Diffusion coefficient of a lattice gas whose particles have two internal states

Each site of an infinite chain is empty (0) or holds one particle, in state X or Y. Strings of adjacent sites change at these rates, which add where two rules make the same change:
X0 ⇌ 0X: 2 both ways
X0 ⇌ Y0: 1/2 forward, 1 back
0X ⇌ 0Y: 1/2 forward, 1 back
In equilibrium the sites are independent, and 0, X, Y have probabilities 2/5, 2/5, 1/5. Particles are conserved, so there is no gap: if nothing else is conserved, hydrodynamics predicts that a wave of small wave number k relaxes at the rate Dk². Bound the Green–Kubo coefficient D.

Bounds are rounded outwards (lower ones down, upper ones up). Percentages come from the printed bounds, and the one after “at least” is rounded down.

The density is 3/5, and the particle number's variance per site is χ = 6/25. By the Varadhan–Spohn formula, Dχ is the infimum of ΣPc(d + δG)². The sum is over the forward moves, of probability P, rate c and particle displacement d, and δG is the change in any weighted count G of local patterns. G = 0 gives Dχ ≤ (4/25)(2) = 8/25, so D ≤ 4/3.

Upper bounds. Let N count a pattern, with * for any site. Scaling one count optimally removes b²/A, where b = ΣPc·d·δG and A = ΣPc·δG². For G = N(XY) − N(YX), the flux Pc splits by (d, δG), apart from (0, 0), as (0, −1): 6/125, (0, 1): 6/125, (1, 0): 128/625, (1, 1): 64/625, (1, 2): 8/625. The distinct gains from a pattern of up to 3 sites that contains no 0, alone or less its mirror image:
G | b | A | D ≤
N(XY) | 8/125 | 14/125 | 1.181
N(XXY) | 16/625 | 28/625 | 1.273
N(XYY) | 8/625 | 14/625 | 1.303
N(XY) − N(YX) | 16/125 | 156/625 | 1.060
N(XXY) − N(YXX) | 32/625 | 0.09370 | 1.217
N(XYY) − N(YYX) | 16/625 | 716/15625 | 1.274
Together, N(XY) − N(YX) and N(X*Y) − N(Y*X) have A = [[156,−64], [−64,176]]/625 and b = (16/125, 0). The weights −A⁻¹b = (−44/73, −16/73) remove b·A⁻¹b, and give D ≤ 1.012.

Lower bounds. Take other reversible rates a, of either sign, on the same moves, such that forward minus backward rates in a window equal h(window less its last site) − h(window less its first). Then ΣPa·δG = 0 for every G, and Cauchy–Schwarz gives Dχ ≥ (ΣPad)²/Σ(Pa²/c).
With each rule padded to 2 sites, take a = 3 for X0→0X (c = 2), −1 for X0→Y0 (c = 1/2), 1 for 0X→0Y (c = 1/2). Here c counts only the rules as padded. Then h = 2[X] + 2[Y], where brackets test a pattern. So Dχ ≥ (12/25)²/(34/25), and D ≥ 12/17.
With each rule padded to 4 sites, take a = 30 for 0X00→00X0 (c = 2), 24 for 0X0X→00XX (c = 2), 24 for 0X0Y→00XY (c = 2), 24 for XX00→X0X0 (c = 2), 18 for XX0X→X0XX (c = 2), 18 for XX0Y→X0XY (c = 2), 24 for YX00→Y0X0 (c = 2), 18 for YX0X→Y0XX (c = 2), 18 for YX0Y→Y0XY (c = 2), −1 for 0X00→0Y00 (c = 1/2), 1 for 0X0X→0Y0X (c = 1/2), 1 for 0X0Y→0Y0Y (c = 1/2), −8 for XX00→XY00 (c = 1/2), −6 for XX0X→XY0X (c = 1/2), −6 for XX0Y→XY0Y (c = 1/2), −8 for YX00→YY00 (c = 1/2), −6 for YX0X→YY0X (c = 1/2), −6 for YX0Y→YY0Y (c = 1/2), 1 for 00X0→00Y0 (c = 1/2), 8 for 00XX→00YX (c = 1/2), 8 for 00XY→00YY (c = 1/2), −1 for X0X0→X0Y0 (c = 1/2), 6 for X0XX→X0YX (c = 1/2), 6 for X0XY→X0YY (c = 1/2), −1 for Y0X0→Y0Y0 (c = 1/2), 6 for Y0XX→Y0YX (c = 1/2), 6 for Y0XY→Y0YY (c = 1/2). Here c counts only the rules as padded. Then h = 29[*X*] − 13[*XX] − 13[*XY] + 2[*Y*] + 14[*YX] + 14[*YY] + 4[X*X] + 4[X*Y] − 13[XX*] + 9[XXX] + 9[XXY] + 14[XY*] − 18[XYX] − 18[XYY] + 4[Y*X] + 4[Y*Y] − 13[YX*] + 9[YXX] + 9[YXY] + 14[YY*] − 18[YYX] − 18[YYY]. So Dχ ≥ (456/125)²/(38344/625), and D ≥ 0.9038.

Optimizing over all patterns, or all such rates, within a window:
sites | independent choices of a | D ≥ | D ≤ | seconds
2 | 1 | 0.7058 | 1.060 | 0.01
3 | 1 | 0.7058 | 1.006 | <0.01
4 | 4 | 0.9040 | 0.9915 | 0.04
5 | 8 | 0.9050 | 0.9869 | 0.4
6 | 29 | 0.9510 | – | 0.5

So 0.9510 ≤ D ≤ 0.9869, a width of 3.6% of the upper bound. The uncorrelated estimate G = 0 is too high by at least 35%. With the same rates at other densities (a on 5 sites, G on 4):
density | bound from G = 0 | D ≥ | D ≤
1/7 | 1.334 | 1.213 | 1.248
1/3 | 1.334 | 1.072 | 1.138
9/11 | 1.334 | 0.7897 | 0.8752
27/29 | 1.334 | 0.7365 | 0.8144